Symmetry sectors of the spin-1/2 XXZ model on a triangle with three tails

The bonds ⟨ij⟩ are 1–2, 1–3, 1–4, 2–3, 2–5, 3–6. H = Σ J [SᵢˣSⱼˣ + SᵢʸSⱼʸ + Δ SᵢᶻSⱼᶻ], in the sector whose total Sᶻ is N below its maximum. Enclose the lowest eigenvalue E₀, and find its symmetry, for
  (a) N = 3; J = 4; Δ = −2
  (b) N = 3; J = 4; Δ = 1

Bounds are rounded outwards (lower ones down, upper ones up).

(a) Split the 20 states by their signs under the site swap (1 2)(4 5) and ↑ ↔ ↓. In a sector, the amplitudes of a few configurations fix the rest, and each row below gives Hψ at one of them.

Sector (+ +), on ↓↓↓↑↑↑, ↓↓↑↓↑↑, ↓↓↑↑↑↓, ↓↑↓↓↑↑, ↓↑↓↑↓↑, ↓↑↓↑↑↓: [[0, 0, 2, 0, 4, 0], [0, 0, 0, 2, 2, 2], [2, 0, 8, 0, 4, 4], [0, 2, 0, 2, 2, 0], [2, 2, 2, 2, 10, 0], [0, 2, 2, 0, 0, 2]]. Its characteristic polynomial is x⁶ − 22x⁵ + 112x⁴ + 88x³ − 880x² − 128x + 768 = (x³ − 6x² − 12x + 16)(x³ − 16x² + 28x + 48). At x = −2.3 − u, x³ − 6x² − 12x + 16 is −(u³ + 12.9u² + 31.47u + 0.307), which has no zero for u ≥ 0, and at x = −2.2 it has the other sign, 2.712. At x = −2 − u, x³ − 16x² + 28x + 48 is −(u³ + 22u² + 104u + 80). So the lowest root lies between −2.3 and −2.2.

Sector (+ −), on ↓↓↓↑↑↑, ↓↓↑↓↑↑, ↓↓↑↑↑↓, ↓↑↓↓↑↑, ↓↑↓↑↓↑, ↓↑↓↑↑↓: [[0, 0, 2, 0, 4, 0], [0, 0, 0, 2, 2, −2], [2, 0, 8, 0, −4, 4], [0, 2, 0, −2, 2, 0], [2, 2, −2, 2, 6, 0], [0, −2, 2, 0, 0, 2]]. Its polynomial is x⁶ − 14x⁵ + 376x³ + 16x² − 1920x = x(x² − 4x − 20)(x³ − 10x² − 20x + 96). At x = −3.51 − u, x³ − 10x² − 20x + 96 is −(u³ + 20.53u² + 87.1603u + 0.244…), and at x = −3.5 it is 0.625. The factor x² − 4x − 20 first vanishes at 2 − 2√6 ≈ −2.90 and x vanishes at 0. So the lowest root lies between −3.51 and −3.5.

Sector (− +), on ↓↓↑↓↑↑, ↓↑↓↓↑↑, ↓↑↓↑↓↑, ↓↑↓↑↑↓: [[0, 2, −2, −2], [2, −2, −2, 0], [−2, −2, 6, 0], [−2, 0, 0, −2]]. Its polynomial is x⁴ − 2x³ − 36x² − 32x + 64 = (x + 4)(x³ − 6x² − 12x + 16). At x = −3 − u, x³ − 6x² − 12x + 16 is −(u³ + 15u² + 51u + 29). The lowest root is −4.

Sector (− −), on ↓↓↑↓↑↑, ↓↑↓↓↑↑, ↓↑↓↑↓↑, ↓↑↓↑↑↓: [[0, 2, −2, 2], [2, 2, −2, 0], [−2, −2, 10, 0], [2, 0, 0, −2]]. Its polynomial is x⁴ − 10x³ − 20x² + 96x = x(x³ − 10x² − 20x + 96). At x = −3.51 − u, x³ − 10x² − 20x + 96 is −(u³ + 20.53u² + 87.1603u + 0.244…), and at x = −3.5 it is 0.625. The factor x vanishes at 0. So the lowest root lies between −3.51 and −3.5.

So E₀ = −4, in sector (− +). Every level of the other sectors is at least 0.49 higher. A bound from the fully symmetric sector alone would have been false.

(b) Split the 20 states by their signs under the site swap (1 2)(4 5) and ↑ ↔ ↓.

Sector (+ +), on ↓↓↓↑↑↑, ↓↓↑↓↑↑, ↓↓↑↑↑↓, ↓↑↓↓↑↑, ↓↑↓↑↓↑, ↓↑↓↑↑↓: [[0, 0, 2, 0, 4, 0], [0, 0, 0, 2, 2, 2], [2, 0, −4, 0, 4, 4], [0, 2, 0, 2, 2, 0], [2, 2, 2, 2, −2, 0], [0, 2, 2, 0, 0, 2]]. Its polynomial is x⁶ + 2x⁵ − 56x⁴ − 56x³ + 656x² + 64x − 1536 = (x − 6)(x − 2)(x + 4)(x³ + 6x² − 12x − 32). At x = −7.1 − u, x³ + 6x² − 12x − 32 is −(u³ + 15.3u² + 54.03u + 2.251), and at x = −7 it is 3. The factor x + 4 vanishes at −4, x − 2 vanishes at 2 and x − 6 vanishes at 6. So the lowest root lies between −7.1 and −7.

Sector (+ −), on ↓↓↓↑↑↑, ↓↓↑↓↑↑, ↓↓↑↑↑↓, ↓↑↓↓↑↑, ↓↑↓↑↓↑, ↓↑↓↑↑↓: [[0, 0, 2, 0, 4, 0], [0, 0, 0, 2, 2, −2], [2, 0, −4, 0, −4, 4], [0, 2, 0, −2, 2, 0], [2, 2, −2, 2, −6, 0], [0, −2, 2, 0, 0, 2]]. Its polynomial is x⁶ + 10x⁵ − 24x⁴ − 248x³ + 16x² + 960x = x(x − 2)(x + 4)(x + 10)(x² − 2x − 12). The factor x² − 2x − 12 first vanishes at 1 − √13 ≈ −2.61. The lowest root is −10.

Sector (− +), on ↓↓↑↓↑↑, ↓↑↓↓↑↑, ↓↑↓↑↓↑, ↓↑↓↑↑↓: [[0, 2, −2, −2], [2, −2, −2, 0], [−2, −2, −6, 0], [−2, 0, 0, −2]]. Its polynomial is x⁴ + 10x³ + 12x² − 80x − 128 = (x + 4)(x³ + 6x² − 12x − 32). At x = −7.1 − u, x³ + 6x² − 12x − 32 is −(u³ + 15.3u² + 54.03u + 2.251), and at x = −7 it is 3. The factor x + 4 vanishes at −4. So the lowest root lies between −7.1 and −7.

Sector (− −), on ↓↓↑↓↑↑, ↓↑↓↓↑↑, ↓↑↓↑↓↑, ↓↑↓↑↑↓: [[0, 2, −2, 2], [2, 2, −2, 0], [−2, −2, −2, 0], [2, 0, 0, −2]]. Each diagonal entry, less the sizes of the rest of its row, gives the start of a Gershgorin disc: −6, −2, −6, −4. So no level is below −6.

So E₀ = −10, in sector (+ −). Every level of the other sectors is at least 2.90 higher. A bound from the fully symmetric sector alone would have been false.